How a potential on N8 polarizes the rest of terephthalonitrile

Terephthalonitrile, C₈H₄N₂, has the SMILES N#Cc1ccc(C#N)cc1, whose order numbers its heavy atoms. It is held planar, with these (y, z) in Å and their images under y → −y and z → −z: N1 (0, 3.99), C2 (0, 2.83), C3 (0, 1.40), C4 (−1.22, 0.69). Hydrogens lie on the outer bisectors, with C–H = 1.09 Å. Ĥ is the Coulomb Hamiltonian of 10 π electrons (56 more are frozen) in 10 orbitals: π₁² π₂² π₃² π₄² π₅² of Hartree–Fock (RHF) in 6-31G, and the 5 virtual π combinations closest to the STO-3G space. Its rounded integrals define a finite-basis problem, not the continuum one. Energies are in Eh, with totals counted from E(RHF) = −413.994 Eh. The Fock levels are π₁ −0.588 (16% each on C3 and C6), π₂ −0.537 (22% each on C2 and C7), π₃ −0.482 (22% each on N1 and N8), π₄ −0.393, π₅ −0.371 (24% each on C3 and C6), π₆ 0.098 (21% each on C3 and C6), π₇ 0.185, π₈ 0.263 (18% each on C2 and C7), π₉ 0.364 (22% each on C2 and C7) and π₁₀ 0.447 (16% each on C3 and C6). Percentages are uncertified weights of orbitals on atoms and, below, of vectors in excitations i → a of the RHF determinant (only the largest are listed).

ψ is the lowest of 5048 ¹Ag states (in D₂h), with energy E₀. Let O_b be the number of π electrons on atom b, in Löwdin-orthogonalized projections of the valence STO-3G functions. Adding −εO_a to Ĥ, where a is N8, changes ⟨O_b⟩ by εR_b to first order. Bound R_b, first when b is C5. Bounds are rounded outwards. Widths are taken from the printed bounds; other table entries, intermediate steps and diagnostics use unrounded values.

As an exception, the self-response's ratio to the uncoupled one comes from the printed numbers. Its range is rounded outwards.

R_b = 2⟨f|K⁻¹|g⟩, where K = Ĥ − E₀, and f and g are the parts of O_aψ and O_bψ orthogonal to ψ. An untimed diagonalization, then verified, supplies ψ and the gap in K ⪰ Δ for each symmetry in which f has a part:
symmetry | states | lowest state | Δ | f consists of | ‖f‖ | ‖g‖ | ⟨f, g⟩
¹Ag | 5047 | 24% π₃ → π₆ | 0.312 | 22% π₃ → π₉ and 20% π₂ → π₈ | 0.3998 | 0.1993 | −0.0061
¹B₁u | 4948 | 83% π₅ → π₆ | 0.332 | 26% π₃ → π₈ and 17% π₂ → π₉ | 0.4036 | 0.3762 | −0.0039

For any x and y, with residuals r = f − Kx and s = g − Ky, J = ⟨f, y⟩ + ⟨x, s⟩ is off by ⟨r|K⁻¹|s⟩. As ‖2K⁻¹ − 1/Δ‖ ≤ 1/Δ, R_b lies in 2J + (⟨r, s⟩ ± ‖r‖‖s‖)/Δ, summed over symmetries (Barnsley–Robinson). With x = y = 0 this is (−0.006125 ± 0.3998×0.1993)/0.312 + (−0.003944 ± 0.4036×0.3762)/0.332 ≈ [−0.75, 0.69]. Taking x = f/ω, with f's mean excitation energy ω = 0.594 and 0.583, and y likewise, gives −0.0718 + (−0.001225 ± 0.06697×0.04367)/0.312 + (−0.001251 ± 0.07940×0.1114)/0.332 ≈ [−0.116, −0.043]. Later rows make J stationary in larger spaces: the span of O_cψ over all atoms c, or excitations of the determinant. Widths are relative to the uncertified R_b = −0.0859.
x and y | dimension | ms | 2J | centre shift | ± | R_b | relative width | R_a
x = y = 0 | 0 | 360 | 0 | −0.032 | 0.713 | [−0.75, 0.69] | 1680% | [0.00, 2.01]
x ∝ f, y ∝ g | 2 | 450 | −0.0718 | −0.0077 | 0.036 | [−0.116, −0.043] | 85% | [1.096, 1.164]
span of all O_cψ | 7 | 430 | −0.0807 | −0.0044 | 0.0171 | [−0.103, −0.068] | 41% | [1.131, 1.151]
singles | 17 | 1600 | −0.066 | −0.03 | 0.433 | [−0.53, 0.34] | 1010% | [0.83, 1.96]
up to doubles | 206 | 710 | −0.066 | −0.029 | 0.411 | [−0.51, 0.32] | 966% | [0.85, 1.95]
up to triples | 1090 | 1600 | −0.084 | −0.004 | 0.062 | [−0.15, −0.02] | 151% | [1.11, 1.28]
up to quadruples | 3424 | 1700 | −0.085 | −0.0025 | 0.0471 | [−0.135, −0.040] | 111% | [1.12, 1.25]
up to quintuples | 6570 | 3000 | −0.08588 | −0.0002 | 0.00249 | [−0.0886, −0.0835] | 5.9% | [1.1402, 1.1473]

The 7 vectors made from the correlated ψ give an interval 24 times narrower than the 206 excitations of the determinant.

For all atoms, beside the uncertified sum over uncoupled RHF orbitals:
b | bonds from N8 | ⟨f, g⟩ | uncoupled | x ∝ f, y ∝ g | span of all O_cψ | up to quintuples | first of all the trial spaces to fix the sign
N8 | 0 | 0.3227 | 1.351 | [1.096, 1.164] | [1.131, 1.151] | [1.1402, 1.1473] | x ∝ f, y ∝ g
C7 | 1 | −0.2983 | −1.152 | [−0.992, −0.945] | [−0.982, −0.962] | [−0.9780, −0.9711] | x ∝ f, y ∝ g
C6 | 2 | 0.0084 | 0.040 | [0.04, 0.16] | [0.092, 0.138] | [0.1109, 0.1190] | x ∝ f, y ∝ g
C5, C9 | 3 | −0.0101 | −0.084 | [−0.116, −0.043] | [−0.103, −0.068] | [−0.0886, −0.0835] | x ∝ f, y ∝ g
C4, C10 | 4 | −0.0022 | 0.003 | [−0.051, 0.022] | [−0.029, 0.006] | [−0.0128, −0.0077] | up to quintuples
C3 | 5 | −0.0062 | −0.063 | [−0.11, 0.00] | [−0.092, −0.046] | [−0.0734, −0.0653] | span of all O_cψ
C2 | 6 | 0.0010 | −9×10⁻⁵ | [−0.016, 0.032] | [0.000, 0.020] | [0.0063, 0.0132] | up to quintuples
N1 | 7 | −0.0031 | −0.014 | [−0.059, 0.009] | [−0.042, −0.022] | [−0.0355, −0.0284] | span of all O_cψ

Alternation of the sign with the number of bonds provably fails at C4. The uncoupled estimate has the wrong sign at C4. By the best bounds on R_a, the self-response is 0.84 to 0.85 times the uncoupled one.